Anticommutation bounds for the Kitaev–Ising model on a 14-site fragment of the honeycomb lattice

With Pauli matrices X, Y, Z on 14 sites, H is the sum of
ZᵢZⱼ + XᵢXⱼ on i–j = 2–4, 7–8, 9–11, 12–13
ZᵢZⱼ + YᵢYⱼ on i–j = 3–5, 4–6, 7–9, 8–10, 11–12, 13–14
2ZᵢZⱼ on i–j = 1–2, 3–4, 5–7, 6–8, 10–12
Bound its lowest eigenvalue E₀.

Bounds, including those on the stars' eigenvalues, are rounded outwards (lower ones down, upper ones up). Percentages come from the printed bounds.

The 25 terms alone give E₀ ≥ −20×1 − 5×2 = −30. If strings P anticommute in pairs, (Σ cP)² = Σ c². Split H into such groups, and add up their minima:
  X₂X₄ + Y₄Y₆ + 2Z₃Z₄ ≥ −√6
  Z₇Z₈ + Y₇Y₉ ≥ −√2
  X₇X₈ + Y₈Y₁₀ + 2Z₆Z₈ ≥ −√6
  X₉X₁₁ + Z₇Z₉ ≥ −√2
  Z₁₂Z₁₃ + Y₁₃Y₁₄ ≥ −√2
  X₁₂X₁₃ + Y₁₁Y₁₂ + 2Z₁₀Z₁₂ ≥ −√6
  Y₃Y₅ + 2Z₅Z₇ ≥ −√5
  the 8 terms left, one by one, ≥ −9
So E₀ ≥ −7×1 − 3×√6 − 3×√2 − √5 − 2 ≥ −22.828.

Halving some terms between two groups does better:
  Z₂Z₄ + 0.5Y₄Y₆ ≥ −√1.25
  0.5X₂X₄ + 0.5Y₄Y₆ + 2Z₃Z₄ ≥ −√4.5
  0.5X₂X₄ + 2Z₁Z₂ ≥ −√4.25
  Z₇Z₈ + 0.5Y₇Y₉ ≥ −√1.25
  0.5X₇X₈ + Z₈Z₁₀ ≥ −√1.25
  0.5X₇X₈ + Y₈Y₁₀ + 2Z₆Z₈ ≥ −√5.25
  Z₉Z₁₁ + 0.5Y₇Y₉ ≥ −√1.25
  0.5X₉X₁₁ + Z₇Z₉ ≥ −√1.25
  0.5X₉X₁₁ + Z₁₁Z₁₂ ≥ −√1.25
  Z₁₂Z₁₃ + Y₁₃Y₁₄ ≥ −√2
  0.5X₁₂X₁₃ + Y₁₁Y₁₂ + 2Z₁₀Z₁₂ ≥ −√5.25
  0.5X₁₂X₁₃ + Z₁₃Z₁₄ ≥ −√1.25
  Z₃Z₅ ≥ −1
  Y₃Y₅ + 2Z₅Z₇ ≥ −√5
  Z₄Z₆ ≥ −1
So E₀ ≥ −7×√1.25 − √4.5 − √4.25 − 2×√5.25 − √2 − 2×1 − √5 ≥ −22.242.

Or split H into stars, each with half of each of one site's bonds. Their lowest eigenvalues are at least −1 for {1,14}, −1.619 for {2,3,5,6,10}, −2.159 for {4,7,8,12} and −1.367 for {9,11,13}, so E₀ ≥ −22.832.

From above, take a stabilizer state with Z₂Z₄ = Z₇Z₈ = Z₉Z₁₁ = Z₁₂Z₁₃ = Z₃Z₅ = Z₄Z₆ = Z₇Z₉ = Z₈Z₁₀ = Z₁₁Z₁₂ = Z₁₃Z₁₄ = Z₁Z₂ = Z₃Z₄ = Z₅Z₇ = −1. Then Z₆Z₈ = Z₇Z₈·Z₃Z₅·Z₄Z₆·Z₃Z₄·Z₅Z₇ = −1 and Z₁₀Z₁₂ = Z₇Z₈·Z₉Z₁₁·Z₇Z₉·Z₈Z₁₀·Z₁₁Z₁₂ = −1. The other 10 terms average 0, as each anticommutes with one of these (X₂X₄ with Z₄Z₆, X₇X₈ with Z₇Z₉, X₉X₁₁ with Z₇Z₉, X₁₂X₁₃ with Z₁₁Z₁₂, Y₃Y₅ with Z₃Z₄, Y₄Y₆ with Z₂Z₄, Y₇Y₉ with Z₇Z₈, Y₈Y₁₀ with Z₇Z₈, …). So E₀ ≤ −5×2 − 10×1 = −20.

A Lanczos vector on 16,384 states certifies E₀ ≤ −21.51739. Relative to that upper bound, the groups are 3.4% off, the stars 6.1% and the stabilizer state 7.1%. A moment bound minimizes ⟨H⟩ requiring only ⟨O†O⟩ ≥ 0, for O in the span of 1 and:
  the 42 single Paulis (155 moments after symmetry): no gain over −30
  the 25 terms, knowing only which anticommute (Lovász): E₀ ≥ −22.124, 2.8% off
  the terms, with their true products (291 moments): E₀ ≥ −22.124, 2.8% off
  + all strings on a site or bond (1066 moments, 0.5 s): E₀ ≥ −21.697, 0.83% off
  + products of touching terms (2070 moments, 3 s): E₀ ≥ −21.528, 0.049% off

Uncertified means of each type of term:
term | Lovász | last relaxation | a ground state
ZZ on 2–4, 7–8, 9–11, … | −0.866 | −0.886 | −0.888
XX | −0.302 | −0.253 | −0.251
ZZ on 3–5, 4–6, 7–9, … | −0.948 | −0.951 | −0.951
YY | −0.457 | −0.315 | −0.309
ZZ on 1–2, 3–4, 5–7, … | −0.902 | −0.938 | −0.940